⁵²Ti in the f7/2–p3/2 shell model with a surface delta force, spin 0

⁵²Ti is modelled as two protons and ten neutrons outside an inert ⁴⁰Ca core, in the finite basis of the orbits 0f7/2 and 1p3/2 at ε = 0 and 2.1 MeV. They interact only through the surface delta force −4πA δ(Ω₁₂), with all radial integrals set to 1 and A = 0.6 MeV for pairs of isospin 0 and 0.4 MeV for isospin 1. Bound E, the lowest of the 20 levels with spin I = 0.

Bounds are rounded outwards (lower ones down, upper ones up). Gaps come from the printed numbers, and each set of other percentages is rounded to sum to 100%, counting any unlisted rest.

Diagonal elements of the interaction V, in MeV:
f7/2–f7/2, J = 0…7: −1.60, −1.26, −0.38, −0.59, −0.19, −0.56, −0.09, −0.98
f7/2–p3/2, J = 2…5: −0.82, −0.91, −0.08, −1.60 (T = 0) and −0.82, 0, −0.25, 0 (T = 1)
p3/2–p3/2, J = 0…3: −0.80, −0.72, −0.16, −0.72
Between J = 0 pairs in f7/2, p3/2, V ≈ [−1.60, −1.13; −1.13, −0.80].

Average over all determinants of protons (f7/2)², neutrons (f7/2)⁸ (p3/2)². Pair counts times means of the unrounded V, isospin 0 then 1, are 9·(−0.8000) + 36·(−0.2286) for f7/2–f7/2, 2·(−0.9000) + 18·(−0.2000) for f7/2–p3/2 and 1·(−0.2667) for p3/2–p3/2. With Σε = 4.2, this centroid, taken without regard to spin, is −16.90.

H is the sum over 66 pairs of V + (ε₁ + ε₂)/11, whose lowest eigenvalues, with their (J, T), are at least −2.286 (0, 1), −2.018 (5, 0), −2.004 (3, 0) and −1.843 (1, 0). So E ≥ 66·(−2.286) ≥ −150.88. By Yang's bound one pair state holds at most 12·14/(2·24) = 7/2 pairs, so filling the multiplets gives E ≥ (21/2)·(−2.286) + (77/2)·(−2.018) + 17·(−2.004) ≥ −135.77.

Minimizing ⟨H⟩ over two-body density matrices that obey necessary conditions gives a lower bound. Coupled to good angular momentum, the matrix has 30 entries, with ⟨I²⟩ = 0 and ⟨T²⟩ ≥ 20. D, Q and G require ⟨O†O⟩ ≥ 0 for O = aa, a†a† and a†a, and T1 and T2 require ⟨O†O + OO†⟩ ≥ 0 for a†a†a† and a†a†a, in blocks labelled by the rank and isospin of O. Where a row's optimum clearly violates a block not yet imposed, one is named. The last row gives up isospin averaging, to fix exactly Z = 2 valence protons.
conditions | blocks, largest size | E ≥ | gap | violated eigenvalue | time
D | 12, 3 | −84.37 | 1769% | G(1, 0): −4.4 | 20 ms
DQ | 24, 3 | −84.14 | 1763% | G(1, 0): −5.0 | 30 ms
DG | 28, 4 | −31.73 | 311% | Q(5, 0): −0.055 | 50 ms
DQG | 40, 4 | −31.28 | 298% | T2(1/2, 1/2): −0.37 | 60 ms
+T1 | 58, 12 | −25.30 | 133% | T2(1/2, 1/2): −0.11 | 0.1 s
+T2 | 79, 34 | −23.06 | 71% | – | 0.3 s
+sharp Z | 86, 68 | −20.64 | 3.6% | – | 3 s
From above, diagonalization (448 states, 60 ms) gives −20.51. So −20.64 ≤ E ≤ −20.51 MeV, with the lower bound from the +sharp Z row, whose own certificate isn't printed. Gaps to that upper bound are shares of 3.61 MeV, the trial state's gain below the centroid.

In the trial state, the DQG certificate's squares make up its gap of 10.77 MeV (G 79%, Q 11%, D 10%). Of its 16 G blocks, these matter most. Listed, from unrounded values, are the lowest eigenvalue at the DQ optimum, the MeV lost if the block is dropped, its squares' value in the trial state, and the main transitions in its leading square (where that is well determined).
block | eigenvalue | loss | value | transitions
(5, 0) | −2.61 | 4.5 | 1.40 | 47% p3/2→f7/2, 42% f7/2→p3/2, 11% f7/2→f7/2
(3, 0) | −5.00 | 4.4 | 0.21 | 50% p3/2→f7/2, 26% p3/2→p3/2, 23% f7/2→f7/2
(2, 1) | −0.54 | 1.1 | 5.63 | 33% p3/2→f7/2, 30% f7/2→p3/2, 21% f7/2→f7/2
(2, 0) | −2.61 | 0.79 | 0.76 | 52% p3/2→f7/2, 40% f7/2→f7/2, 7% p3/2→p3/2
(1, 0) | −5.00 | 0.32 | 0.09 | –
(7, 0) | −1.27 | 0.088 | 0.10 | 100% f7/2→f7/2
(4, 0) | −2.61 | 0.061 | 0.33 | 41% p3/2→f7/2, 36% f7/2→p3/2, 23% f7/2→f7/2

The orbits' occupations (uncertified), and the number of pairs in the fullest J = 0 isotriplet:
optimum | f7/2 | p3/2 | pairs
DQ | 8.00 | 4.00 | 36.10
DQG | 8.05 | 3.95 | 2.44
+T1 | 9.10 | 2.90 | 2.36
+T2 | 9.48 | 2.52 | 1.76
diagonalization | 9.59 | 2.41 | 2.17

The lowest level of each of these spins, with the same H, has these two lower bounds and upper bound:
I | DQG | +T2, proton number fixed exactly | E ≤
0 | −31.28 | −20.64 | −20.51
2 | −31.15 | −20.46 | −19.68
4 | −30.84 | −19.97 | −18.82
6 | −30.32 | −19.10 | −18.54
8 | −29.58 | −17.76 | −17.38
10 | −28.60 | −15.65 | −14.92
Above the I = 0 level, I = 2 lies at 0.05 to 0.96, I = 4 lies at 0.54 to 1.82 and I = 6 lies at 1.41 to 2.10 MeV, and I = 8 and 10 lie above it too.